Lowest level of a dodecomino with repulsive walls

· A · · ·
· B C D E
F G H I J
K · · · ·
L · · · ·

In the union of these 12 unit squares, a particle has the energy ∫|∇ψ|² + ∮αψ², so that ∂ψ/∂n + αψ = 0 on the boundary. Here α = 0.5 on every wall. Bound the lowest eigenvalue λ, in the continuum. How does λ respond to a change of one wall?

Bounds are rounded outwards (lower ones down, upper ones up). Gaps come from the printed bounds.

A constant ψ gives λ ≤ (0.5×20)/12 = 5/6. Along a straight run of squares, the energy per unit probability is at least the lowest level of an interval with the same length and end coefficients.

direction | runs | length | α at the ends | level ≥
along x | A, K, L | 1 | 0.5, 0.5 | 0.9219
along x | BCDE | 4 | 0.5, 0.5 | 0.1850
along x | FGHIJ | 5 | 0.5, 0.5 | 0.1386
along y | ABG, FKL | 3 | 0.5, 0.5 | 0.2644
along y | CH, DI, EJ | 2 | 0.5, 0.5 | 0.4267

No square's two runs are cheaper than F's, so slicing gives λ ≥ 0.403.

From above, try a piecewise bilinear ψ with these corner values:

 ·  7  7  ·  ·  ·
 · 11 13 16 15 11
 6 12 18 20 19 13
 7  9 14 16 15 11
 5  4  ·  ·  ·  ·
 3  3  ·  ·  ·  ·

Summed over A to L, ∫|∇ψ|² = (160 + 166 + 160 + 102 + 208 + 118 + 256 + 120 + 102 + 208 + 84 + 16)/6 = 850/3 and ∫ψ² = (3328 + 6640 + 10180 + 11076 + 7672 + 2656 + 6448 + 10464 + 11076 + 7672 + 1446 + 514)/36 = 19793/9. The integral of ψ² is 2292 where α = 0.5. So λ ≤ 12864/19793 ≤ 0.6500.

Hersch's method gives each shared edge its own number p, and adds p∫ψ² over that edge to the energy on one side and −p∫ψ² on the other, which changes nothing in total. Each square then separates into intervals with these Robin coefficients at their ends (α at walls), and λ is at least the lowest square's level. The table gives each interval's two coefficients and its ground state, with rounded constants and coordinates measured within the square, and adds up the exact levels, each rounded down.

square | x ends: ground state | y ends: ground state | level ≥
A | (0.5, 0.5): cos(0.960x − 0.48) | (−0.534, 0.5): cosh(0.552(1−y) + 1.5) | 0.9219 − 0.3044 = 0.6175
B | (0.5, −0.219): cos(0.396x − 0.90) | (0.009, 0.534): cos(0.679y − 0.013) | 0.1566 + 0.4615 = 0.6181
C | (0.219, −0.01): cos(0.440x − 0.46) | (−0.002, 0.5): cos(0.652y + 0.0031) | 0.1931 + 0.4244 = 0.6175
D | (0.01, 0.193): cos(0.438x − 0.023) | (0, 0.5): cos(0.653y) | 0.1917 + 0.4267 = 0.6184
E | (−0.193, 0.5): cos(0.437x + 0.42) | (0, 0.5): cos(0.653y) | 0.1907 + 0.4267 = 0.6174
F | (0.5, −0.557): cosh(0.585x + 1.3) | (0.545, 0.5): cos(0.980y − 0.51) | −0.3419 + 0.9596 = 0.6177
G | (0.557, −0.213): cos(0.449x − 0.89) | (0.5, −0.009): cos(0.645y − 0.66) | 0.2018 + 0.4163 = 0.6181
H | (0.213, −0.009): cos(0.435x − 0.46) | (0.5, 0.002): cos(0.655y − 0.65) | 0.1890 + 0.4290 = 0.6180
I | (0.009, 0.193): cos(0.437x − 0.021) | (0.5, 0): cos(0.653(1−y)) | 0.1907 + 0.4267 = 0.6174
J | (−0.193, 0.5): cos(0.437x + 0.42) | (0.5, 0): cos(0.653(1−y)) | 0.1907 + 0.4267 = 0.6174
K | (0.5, 0.5): cos(0.960x − 0.48) | (0.534, −0.545): cosh(0.551y + 2.1) | 0.9219 − 0.3032 = 0.6187
L | (0.5, 0.5): cos(0.960x − 0.48) | (0.5, −0.534): cosh(0.552y + 1.5) | 0.9219 − 0.3044 = 0.6175

Hence λ ≥ 0.6174, set by E, I and J. Subdividing tightens this. Each row below uses the optimal p on its grid for the lower bound, and Rayleigh–Ritz with piecewise biquadratic functions for the upper one. Graded parts grow as 1:3:5:… from both ends.

parts per side | numbers p | functions | lower | upper | gap/upper | time
1 | 14 | 69 | 0.6179 | 0.6219 | 0.64% | 9 ms
2 equal | 76 | 233 | 0.6195 | 0.6214 | 0.31% | 20 ms
4 graded | 344 | 849 | 0.62056 | 0.62108 | 0.084% | 40 ms
8 graded | 1456 | 3233 | 0.62089 | 0.62103 | 0.023% | 0.1 s
16 graded | 5984 | 12609 | 0.620982 | 0.621017 | 0.0056% | 0.7 s

With a single wall changed, the same two methods give these enclosures of λ, for seven of the ten walls.

wall | α | lower | upper
right of A | 0.5 → 0 | 0.5942 | 0.5943
right of EJ | 0.5 → 0 | 0.5114 | 0.5115
bottom of L | 0.5 → 0 | 0.6178 | 0.6179
top of A | 0.5 → 0 | 0.6025 | 0.6027
top of CDE | 0.5 → 0 | 0.4375 | 0.4378
bottom of GHIJ | 0.5 → 0 | 0.3993 | 0.3994
right of KL | 0.5 → 0 | 0.5966 | 0.5967